Adsorbed layer on the square lattice, with a hard core, V₄, V₅ and V₇

The infinite square lattice consists of the integer points (x, y), with metric R² = x² + y². Each site has an occupation n = 0 or 1, and H = Σ V nᵢnⱼ, counting each pair once, with couplings labelled by symmetry class. No two particles may form a pair of class 1, 2 or 3. The particles model adatoms on the hollow sites of an fcc(100) face, ignoring any lower symmetry of the substrate.

class | R² | example | pairs per site
1 | 1 | (0,0) to (1,0) | 2
2 | 2 | (0,0) to (1,1) | 2
3 | 4 | (0,0) to (2,0) | 2
4 | 5 | (0,0) to (2,1) | 4
5 | 8 | (0,0) to (2,2) | 2
7 | 10 | (0,0) to (3,1) | 4

Bound the least energy per site E₀ at each coverage θ from 0 to close packing, for (V₄, V₅, V₇) = (2, 1, 1), (10, −7, 3), (4, −3, −2), (6, 1, 4), (4, −2, −1), (6, 3, −1), (4, 2, −1) and (−2, 1, 1).

With spatial averages θ = ⟨n⟩ and P = ⟨nᵢnⱼ⟩, the energy per site is E = 4V₄P₄ + 2V₅P₅ + 4V₇P₇. An inequality that holds in every state of a small cluster can be averaged over all the cluster's symmetry images. That makes it a linear constraint on these moments in any configuration, periodic or not. Below, a, b, c, … are the values on a cluster's sites, in order, and brackets give the classes of their pairs. Coexisting domains of two structures attain the chord between their points (θ, E). Kanamori's method proves a chord to be E₀ by writing E minus the chord as a sum of nonnegative terms.

For (2, 1, 1), E = 8P₄ + 2P₅ + 4P₇. A search of periodic cells suggests these structures, with moments (θ, P₄, P₅, P₇):
I: the empty lattice; (0, 0, 0, 0); E = 0
II: particles only at (0,0), with periods (3,0), (0,3) (9-site 3×3 cell); (1/9, 0, 0, 0); E = 0
III: particles only where 2x − y ≡ 0 mod 6 (6-site cell); (1/6, 1/24, 1/12, 0); E = 1/2
IV: particles only where 2x − y ≡ 0 mod 5 (5-site √5×√5 cell); (1/5, 1/10, 0, 1/10); E = 6/5

Chord I–II is exact, as E = 8P₄ + 2P₅ + 4P₇ ≥ 0.
On the 9-site cluster a (0,0), b (1,0), c (2,0), d (0,1), e (1,1), f (2,1), g (0,2), k (1,2), l (2,2) [ab, ac, ad, ae, ag, bc, bd, be, bf, bk, ce, cf, cl, de, df, dg, dk, ef, eg, ek, el, fk, fl, gk, gl, kl excluded; af, ak, bg, bl, cd, ck, dl, fg in class 4; al, cg in 5], the integer N = a+b+c+d+e+f+g+k+l has ⟨N⟩ = 9θ and ⟨N²⟩ = 9θ + 16P₄ + 4P₅, so (N−1)(N−2) ≥ 0 gives L₁ = 1 − 9θ + 8P₄ + 2P₅ ≥ 0.
Chord II–III is exact, as E − (9θ − 1) = L₁ + 4P₇ ≥ 0.
On the 4-site cluster a (0,0), b (1,0), c (0,1), d (2,2) [ab, ac, bc excluded; bd, cd in 4; ad in 5], N = a+b+c−d has ⟨N⟩ = 2θ and ⟨N²⟩ = 4θ − 4P₄ − 2P₅, so N(N−1) ≥ 0 gives L₂ = θ − 2P₄ − P₅ ≥ 0.
On a (0,−1), b (−1,0), c (0,0), d (1,0), e (0,1), f (1,1), g (2,1), k (1,2) [ab, ac, ad, ae, bc, bd, be, cd, ce, cf, de, df, dg, dk, ef, eg, ek, fg, fk, gk excluded; af, bf, cg, ck in 4; ag, bk in 5; ak, bg in 7], N = a+b+c+d+e+f+g+k has ⟨N⟩ = 8θ and ⟨N²⟩ = 8θ + 8P₄ + 4P₅ + 4P₇, so (N−1)(N−2) ≥ 0 gives L₃ = 1 − 8θ + 4P₄ + 2P₅ + 2P₇ ≥ 0.
Chord III–IV is exact, as E − (21θ − 3) = L₁ + 4L₂ + 2L₃ ≥ 0.
Also 1/5 − θ = (1/5)L₁ + (4/5)L₂ + (2/5)P₅, so IV is close-packed.

So at chemical potential μ the ground state has θ = 1/9 for 0 < μ < 9 and θ = 1/6 for 9 < μ < 21. A linear program at fixed θ also bounds E₀, starting from the range that the one-site moment leaves each term alone (Fréchet's inequalities). The table gives its bound at the θ of II, III and IV as larger clusters are admitted, and the worst gap there, relative to |E| = 6/5 of IV.

θ | 1/9 | 1/6 | 1/5 | gap
each term alone (Fréchet) | 0 | 0 | 0 | 100%
plus L on ≤ 4 sites | 0 | 0 | 0 | 100%
plus L on ≤ 8 sites | 0 | 1/3 | 4/5 | 33%
plus L on ≤ 9 sites | 0 | 1/2 | 6/5 | 0

For (10, −7, 3), E = 40P₄ − 14P₅ + 12P₇. The candidates are:
I: θ = 0, E = 0
V: particles only at (0,0), with periods (2,2), (2,−2) (8-site 2√2×2√2 cell); (1/8, 0, 1/8, 0); E = −7/4
III: θ = 1/6, E = 1/2
IV: θ = 1/5, E = 26/5

Chord I–V is exact, as E + 14θ = 14L₂ + 68P₄ + 12P₇ ≥ 0.
On a (1,−1), b (−1,0), c (0,0), d (1,0), e (0,1), f (1,1), g (2,1), k (0,2) [ac, ad, af, bc, bd, be, cd, ce, cf, ck, de, df, dg, ef, eg, ek, fg, fk excluded; ab, ae, ag, bf, bk, cg, dk, gk in 4; ak, bg in 7], N = a+b+c+d+e+f+g+k has ⟨N⟩ = 8θ and ⟨N²⟩ = 8θ + 16P₄ + 4P₇, so (N−1)(N−2) ≥ 0 gives L₄ = 1 − 8θ + 8P₄ + 2P₇ ≥ 0.
On a (0,−1), b (1,−1), c (−1,0), d (0,0), e (1,0), f (2,0), g (−1,1), k (0,1), l (1,1), m (0,2), add these lines, whose means follow the arrows:
  −(a + c + d + e + k + l) → −6θ
  af + al + cl + cm → 4P₄
  −(bg + fm) → −2P₅
  −(bm + fg) → −2P₇
Over 31 allowed states the least sum is −1, so L₅ = 1 − 6θ + 4P₄ − 2P₅ − 2P₇ ≥ 0.
Chord V–III is exact, as E − (54θ − 17/2) = (3/2)L₄ + 7L₅ + 23P₇ ≥ 0.
Chord III–IV is exact, as E − (141θ − 23) = 26L₂ + (29/2)L₃ + (17/2)L₅ ≥ 0.
So θ = 1/8 for −14 < μ < 54 and θ = 1/6 for 54 < μ < 141. At θ = 1/5 the linear program's bound, with Fréchet's inequalities always kept, drops from 26/5 to 13/5 without L₂ and 4 without L₃. No other single L matters there.

For (4, −3, −2), E = 16P₄ − 6P₅ − 8P₇. The candidates are:
I: θ = 0, E = 0
VI: particles only where 3x − y ≡ 0 mod 8 (8-site cell); (1/8, 0, 1/16, 1/16); E = −7/8
IV: θ = 1/5, E = 4/5

On (1,0), (0,1), (3,2) [ab excluded; ac in 5; bc in 7], (a+b−c)(a+b−c−1) ≥ 0 gives L₆ = θ − P₅ − P₇ ≥ 0.
On (0,0), (3,1), (0,2) [ac excluded; ab, bc in 7], (a−b+c)(a−b+c−1) ≥ 0 gives L₇ = θ − 2P₇ ≥ 0.
Chord I–VI is exact, as E + 7θ = 6L₆ + L₇ + 16P₄ ≥ 0.
Chord VI–IV is exact, as E − ((67/3)θ − 11/3) = (1/3)L₁ + (10/3)L₅ + (2/3)L₇ ≥ 0.
So θ = 1/8 for −7 < μ < 67/3.

For (6, 1, 4), E = 24P₄ + 2P₅ + 16P₇. The candidates are:
I: θ = 0, E = 0
II: θ = 1/9, E = 0
V: θ = 1/8, E = 1/4
III: θ = 1/6, E = 7/6
IV: θ = 1/5, E = 4

Chord I–II is exact, as E = 24P₄ + 2P₅ + 16P₇ ≥ 0.
On a (1,−1), b (0,0), c (1,0), d (2,0), e (−1,1), f (0,1), g (1,1), k (2,1), l (0,2), m (1,2), o (2,2), add:
  −2(b + c + d + f + g + k + l + m + o) → −18θ
  2(ak + bk + bm + cl + co + df + dm + em + fo + kl) → 20P₄
  2(bo + dl) − 2ae → 2P₅
  ao + eo → 2P₇
Over 40 allowed states the least sum is −2, so L₈ = 1 − 9θ + 10P₄ + P₅ + P₇ ≥ 0.
Chord II–V is exact, as E − (18θ − 2) = 2L₈ + 4P₄ + 14P₇ ≥ 0.
Chord V–III is exact, as E − (22θ − 5/2) = (1/6)L₅ + (7/3)L₈ + 14P₇ ≥ 0.
Chord III–IV is exact, as E − (85θ − 13) = 14L₂ + (21/2)L₃ + (5/2)L₅ ≥ 0.
So θ = 1/9 for 0 < μ < 18, θ = 1/8 for 18 < μ < 22 and θ = 1/6 for 22 < μ < 85. At θ = 1/5 the linear program's bound drops from 4 to 13/5 without L₂ and 12/5 without L₃. No other single L matters there.

For (4, −2, −1), E = 16P₄ − 4P₅ − 4P₇. The candidates are:
I: θ = 0, E = 0
VI: θ = 1/8, E = −1/2
III: θ = 1/6, E = 1/3
IV: θ = 1/5, E = 6/5

Chord I–VI is exact, as E + 4θ = 4L₆ + 16P₄ ≥ 0.
Chord VI–III is exact, as E − (20θ − 3) = (7/3)L₅ + (2/3)L₈ ≥ 0.
Chord III–IV is exact, as E − (26θ − 4) = L₃ + 3L₅ ≥ 0.
So θ = 1/8 for −4 < μ < 20 and θ = 1/6 for 20 < μ < 26.

For (6, 3, −1), E = 24P₄ + 6P₅ − 4P₇. The candidates are:
I: θ = 0, E = 0
VII: particles only where 3x − y ≡ 0 mod 10 (10-site √10×√10 cell); (1/10, 0, 0, 1/20); E = −1/5
VIII: particles only where 3x − y ≡ 0 mod 9 (9-site cell); (1/9, 0, 0, 1/36); E = −1/9
VI: θ = 1/8, E = 1/8
IV: θ = 1/5, E = 2

Chord I–VII is exact, as E + 2θ = 2L₇ + 24P₄ + 6P₅ ≥ 0.
On a (0,−1), b (1,−1), c (−1,0), d (0,0), e (1,0), f (2,0), g (−1,1), k (0,1), l (1,1), m (2,1), o (0,2), p (1,2), r (2,2), add:
  b + g − (a + c + d + e + f + k + l + m + o + p) → −8θ
  af + ag + al + bc + cl + co + dm + dp + eo + er + fk + fp + kr + mo → 14P₄
  am + bg + cp + fo → 4P₅
  ap + cm − (bo + fg) − 2(br + gr) → −4P₇
  ao + cf − (bp + gm) → 0, in a further class 6, with R² = 9
Over 72 allowed states the least sum is −1, so L₉ = 1 − 8θ + 14P₄ + 4P₅ − 4P₇ ≥ 0.
Chord VII–VIII is exact, as E − (8θ − 1) = L₉ + 10P₄ + 2P₅ ≥ 0.
Chord VIII–VI is exact, as E − (17θ − 2) = L₁ + L₉ + 2P₄ ≥ 0.
Chord VI–IV is exact, as E − (25θ − 3) = 3L₁ + 2L₇ ≥ 0.
So θ = 1/10 for −2 < μ < 8, θ = 1/9 for 8 < μ < 17 and θ = 1/8 for 17 < μ < 25.

For (4, 2, −1), E = 16P₄ + 4P₅ − 4P₇. The candidates are:
I: θ = 0, E = 0
VII: θ = 1/10, E = −1/5
VI: θ = 1/8, E = 0
IV: θ = 1/5, E = 6/5

Chord I–VII is exact, as E + 2θ = 2L₇ + 16P₄ + 4P₅ ≥ 0.
Chord VII–VI is exact, as E − (8θ − 1) = L₉ + 2P₄ ≥ 0.
Chord VI–IV is exact, as E − (16θ − 2) = 2L₁ + 2L₇ ≥ 0.
So θ = 1/10 for −2 < μ < 8 and θ = 1/8 for 8 < μ < 16.

For (−2, 1, 1), E = −8P₄ + 2P₅ + 4P₇. The candidates are:
I: θ = 0, E = 0
IX: particles only where 5x + 2y ≡ 0, 1, 9, 21 mod 29 (29-site √29×√29 cell); (4/29, 3/58, 0, 1/58); E = −10/29
IV: θ = 1/5, E = −2/5

On a (−1,0), b (1,0), c (2,1), d (0,2) [ab, bc excluded; ad, bd, cd in 4; ac in 7], N = a+b+c−d has ⟨N⟩ = 2θ and ⟨N²⟩ = 4θ − 6P₄ + 2P₇, so N(N−1) ≥ 0 gives L₁₀ = θ − 3P₄ + P₇ ≥ 0.
On a (0,−1), b (2,−1), c (−1,0), d (3,0), e (1,1), f (−1,2), g (3,2), k (0,3), l (2,3), add:
  2e → 2θ
  −(ae + be + ce + de + ef + eg + ek + el) → −8P₄
  ad + af + bc + bg + ck + dl + fl + gk → 8P₇
Over 94 allowed states the least sum is 0, so L₁₁ = θ − 4P₄ + 4P₇ ≥ 0.
Chord I–IX is exact, as E + (5/2)θ = 2L₁₀ + (1/2)L₁₁ + 2P₅ ≥ 0.
On a (−1,−1), b (0,−1), c (1,−1), d (2,−1), e (−1,0), f (0,0), g (1,0), k (2,0), l (3,0), m (−1,1), o (0,1), p (1,1), r (2,1), s (3,1), t (−1,2), u (0,2), v (1,2), w (2,2), add:
  2(g + p) − (a + b + t + u) → 0
  −(ce + co + cr + ds + fr + fv + gs + ko + kv + lp + lw + mv) − 2(bp + dp + ep + gm + gu + gw) → −24P₄
  br + cm + cs + ev + ku + lv − (ap + gt) → 4P₅
  ak + au + bl + bt + bv + cu + cw + de + dv + er + km + mw + rt + su → 14P₇
  ad + at + bu + tw − (cv + dw + ek + mr) → 0, in class 6
  al + st − (es + lm) → 0, in a further class 10, with R² = 17
Over 264 allowed states the least sum is −1, so L₁₂ = 1 − 24P₄ + 4P₅ + 14P₇ ≥ 0.
Chord IX–IV is exact, as E − (−(8/9)θ − 2/9) = (8/9)L₁₀ + (2/9)L₁₂ + (10/9)P₅ ≥ 0.
So θ = 4/29 for −5/2 < μ < −8/9.

The searches whose results were kept took 1 s, with candidate clusters and inequalities already listed.